Do 5dσ and 5gσ cross in He⁺ beside an antiproton?

An electron in ℝ³ has H = −½Δ − 2/r_A + 1/r_B in atomic units, with A and B fixed R apart. In ξ = (r_A+r_B)/R and η = (r_B−r_A)/R, the level 5dσ has axial angular momentum m = 0, 2 nodes in ξ and 2 nodes in η, and 5gσ has m = 0, no node in ξ and 4 nodes in η (the names are those of the united atom). Are their energies E(R) ever equal?

Bounds are rounded outwards (lower ones down, upper ones up). The column "apart by at least" and the percentage come from the printed bounds.

5dσ starts from charge 1's 5d as −1/50 + 0.0003048R². At large R, 5dσ becomes A's n = 5 parabolic state with n₁ = 2, n₂ = 2, at −2/25. There it is about −2/25 + 1/R.
5gσ starts from charge 1's 5g as −1/50 + (4.618×10⁻⁵)R². At large R, 5gσ becomes A's n = 5 parabolic state with n₁ = 0, n₂ = 4, at −2/25. There it is about −2/25 + 1/R + 15/R².
These series put 5gσ lower at small R and 5dσ lower at large R.

With E = −2p²/R², 2r_Ar_B(H−E) is the sum of X = −∂(ξ²−1)∂ + p²(ξ²−1) − Rξ on ξ > 1 and Y = −∂(1−η²)∂ + p²(1−η²) − 3Rη on |η| < 1. 5gσ pairs X's lowest eigenvalue α with Y's fifth β, and 5dσ the third with the third. As α + β grows with p and vanishes at the level, a level is above a trial energy exactly when its α + β > 0 there. On Laguerre and Legendre series, X and Y are diagonal plus a sum of squares. Dropping the squares beyond a cut gives exact floors under α and β, and zeroing the coefficients beyond it gives ceilings.
At R = 5 and p = 0.48, 5gσ has α ≤ −22.1 and β ≤ 21.7, so α + β ≤ −0.4; 5dσ has α ≥ −7.8 and β ≥ 8.3, so α + β ≥ 0.5. So 5gσ < −2(0.48/5)² < 5dσ.
At R = 8 and p = 0.8, 5gσ has α ≥ −21 and β ≥ 24, so α + β ≥ 3; 5dσ has α ≤ −7.7 and β ≤ 7.2, so α + β ≤ −0.5. So 5dσ < −2(0.8/8)² < 5gσ.
Hence they cross between 5 and 8. At 8, cuts at N Laguerre and L Legendre terms give:
N | L | 5dσ | 5gσ | apart by at least | time
4 | 6 | [−0.0271, −0.0193] | [−0.0230, −0.0152] | overlap | 20 ms
5 | 8 | [−0.0223, −0.0211] | [−0.0174, −0.0169] | 0.0037 | 20 ms
6 | 10 | [−0.02115, −0.02114] | [−0.01704, −0.01703] | 0.0041 | 20 ms

Bisecting [5, 8], with cuts that enclose each level to 1/30 of their difference before rounding:
R | 5gσ | 5dσ | lower | N, L (each the larger of the two levels')
6 | [−0.018272, −0.018271] | [−0.018222, −0.018221] | 5gσ | 9, 10
7 | [−0.0177, −0.0176] | [−0.0195, −0.0194] | 5dσ | 7, 9
6.5 | [−0.01798, −0.01797] | [−0.01876, −0.01874] | 5dσ | 8, 9
6.2 | [−0.01816, −0.01815] | [−0.01842, −0.01841] | 5dσ | 8, 9
6.1 | [−0.018216, −0.018212] | [−0.018315, −0.018314] | 5dσ | 9, 9
6.05 | [−0.018243, −0.018241] | [−0.018268, −0.018267] | 5dσ | 9, 10
6.02 | [−0.018260, −0.018259] | [−0.018240, −0.018239] | 5gσ | 9, 10
6.04 | [−0.0182481, −0.0182480] | [−0.0182581, −0.0182579] | 5dσ | 9, 10
A crossing lies in [6.02, 6.04], a range of 0.33%. The product RE falls as R grows, by the virial theorem, so the energy there is between 6.04×(−0.018249)/6.02 ≥ −0.01831 and 6.02×(−0.018259)/6.04 ≤ −0.01819, using long cuts for 5gσ's floor at 6.04 and its ceiling at 6.02.

There, uncertified, 5gσ has kinetic energy 0.0147, ⟨ξ⟩ = 8.20 and ⟨η⟩ = −0.29 in its eigenfunctions of X and Y, and 5dσ has 0.0238, 4.46 and 0.14, so the slopes differ by 0.0091/6.02 ≈ 0.0015. Both have m = 0, yet the non-crossing rule fails, because α is a further conserved quantity: about −22.5 for 5gσ and −8.14 for 5dσ.

Since RE falls, on a stretch [x, y] the difference 5gσ − 5dσ is at least (y × 5gσ's floor at y − x × 5dσ's ceiling at x)/y:
on [11.2, 15], (11.2×0.027 − 15×0.016)/15 ≥ 0.00416;
on [9, 11.2], (9×0.023 − 11.2×0.016)/11.2 ≥ 0.00248;
on [8, 9], (8×0.0211 − 9×0.0165)/9 ≥ 0.00225.
That excludes a crossing from 8 to 15.